A two-dimensional donor near a hard wall

Let r₁ and r₂ be the distances from z = −0.5 and z = 0.5 on the axis. An electron is kept to z > 0, with ψ = 0 on the boundary and H = −½∇² − 1/r₂, in effective atomic units. Enclose E, the lowest level that is even in y, in the continuum (y, z) plane.

Bounds are rounded outwards (lower ones down, upper ones up), as are the least and greatest ratios before they are added. Gaps come from the printed numbers.

Removing the wall gives E ≥ −2. Moving it up to the nucleus instead gives E ≤ −2/9.

With ξ, η = (r₁ ± r₂) and ψ = f(ξ)g(η), 2r₁r₂(H − ε)ψ/ψ = α(ξ) + β(η), where
  αf = (1 − ξ²)f″ − ξf′ − (½εξ² + ξ)f,
  βg = (η² − 1)g″ + ηg′ + (½εη² − η)g.
For positive f and g that vanish at the wall, min α + min β ≥ 0 proves E ≥ ε, and max α + max β ≤ 0 proves E ≤ ε, since (H − ε)ψ/ψ then has one sign (Barta). Write ε = −p²/0.5. Put t = (ξ − 1)/(ξ + 1) in f and η = 1 − t in g, with derivatives in t from now on. The form f = e^(−pξ)(ξ + 1)^σ u(t), with σ = 0.5/p − 0.5, keeps α bounded. When a quotient's numerator and denominator are expanded in t^j(1 − t)^(n − j), it is a weighted mean of the ratios of their coefficients.

At p = 0.8:
  αu = −(t − 2t² + t³)u″ − (0.5 − 4.95t + 1.25t²)u′ + (0.3775 + (3/64)t)u,
  u = 1,
  α = 0.3775 + (3/64)t,
  with ratios 0.3775/1 ≈ 0.378, 0.424375/1 ≈ 0.424.
  βg = −(2t − t²)g″ − (1 − t)g′ − (1.64 − 2.28t + 0.64t²)g, and a finite β needs g″(1) = 0,
  g = (1 − t)(7 − 2t + t²) = 7 − 9t + 3t² − t³,
  β = (−2.48 + 1.24t − 1.68t² + 3.56t³ − 0.64t⁴)/(7 − 2t + t²),
  with ratios −2.48/7 ≈ −0.354, −8.68/26 ≈ −0.334, −12.84/37 ≈ −0.347, −6/24 ≈ −0.250, 0/6 ≈ 0.000.
Since 0.37 − 0.36 > 0, E ≥ −1.2800.

At p = 0.772:
  74498αu = −(74498t − 148996t² + 74498t³)u″ − (37249 − 357043.824t + 89745t²)u′ + (21913.572032 + 3876t)u,
  u = 66 − t,
  α = (1483544.754112 − 123141.396032t + 85869t²)/[74498(66 − t)],
  with ratios 1483544.754112/4916868 ≈ 0.30173, 2843948.112192/9759238 ≈ 0.29141, 1446272.35808/4842370 ≈ 0.29867.
  βg = −(2t − t²)g″ − (1 − t)g′ − (1.595984 − 2.191968t + 0.595984t²)g,
  g = (1 − t)(86 − 25t + 12t² − t⁴ + t⁵) = 86 − 111t + 37t² − 12t³ − t⁴ + 2t⁵ − t⁶,
  β = (−26.254624 + 6.408848t − 19.205632t² + 67.203216t³ − 85.555824t⁴ + 32.212048t⁵ + 2.787952t⁶ − 0.595984t⁷)/(86 − 25t + 12t² − t⁴ + t⁵),
  with ratios −26.254624/86 ≈ −0.30529, −177.37352/577 ≈ −0.30741, −532.099648/1668 ≈ −0.31900, −851.604064/2695 ≈ −0.31599, −799.53416/2629 ≈ −0.30412, −468.506832/1549 ≈ −0.30246, −162/511 ≈ −0.31703, −23/73 ≈ −0.31507.
Since 0.3018 − 0.3024 < 0, E ≤ −1.1919.

Polynomials fitted to flatten α and β do better, and are checked exactly. Numerical solutions guide the fits and each ε. The ranges are taken at ε ≈ E, and gaps are relative to the free level's binding 2. Degree 2 was dropped as too coarse.
degree | range of α | range of β | lower | upper | relative gap | seconds
3 | 8.2e-5 | 0.22 | −1.39 | −0.99 | 0.20 | 0.1
4 | 1.5e-5 | 0.063 | −1.27 | −1.14 | 0.065 | 0.1
6 | 6.3e-7 | 0.0022 | −1.2082 | −1.2042 | 0.0020 | 0.1
8 | 3.6e-8 | 7.3e-5 | −1.20630 | −1.20616 | 7.0e-5 | 0.2
11 | 7.0e-10 | 4.4e-7 | −1.20623001 | −1.20622920 | 4.1e-7 | 0.2
α and β approach the separation constants 0.3135 and −0.3135 (uncertified).

Varying the nucleus's z:
nucleus's z | lower | upper
0.35 | −0.7045 | −0.7044
0.45 | −1.0521 | −1.0520
0.5 | −1.2063 | −1.2062
0.7 | −1.6254 | −1.6253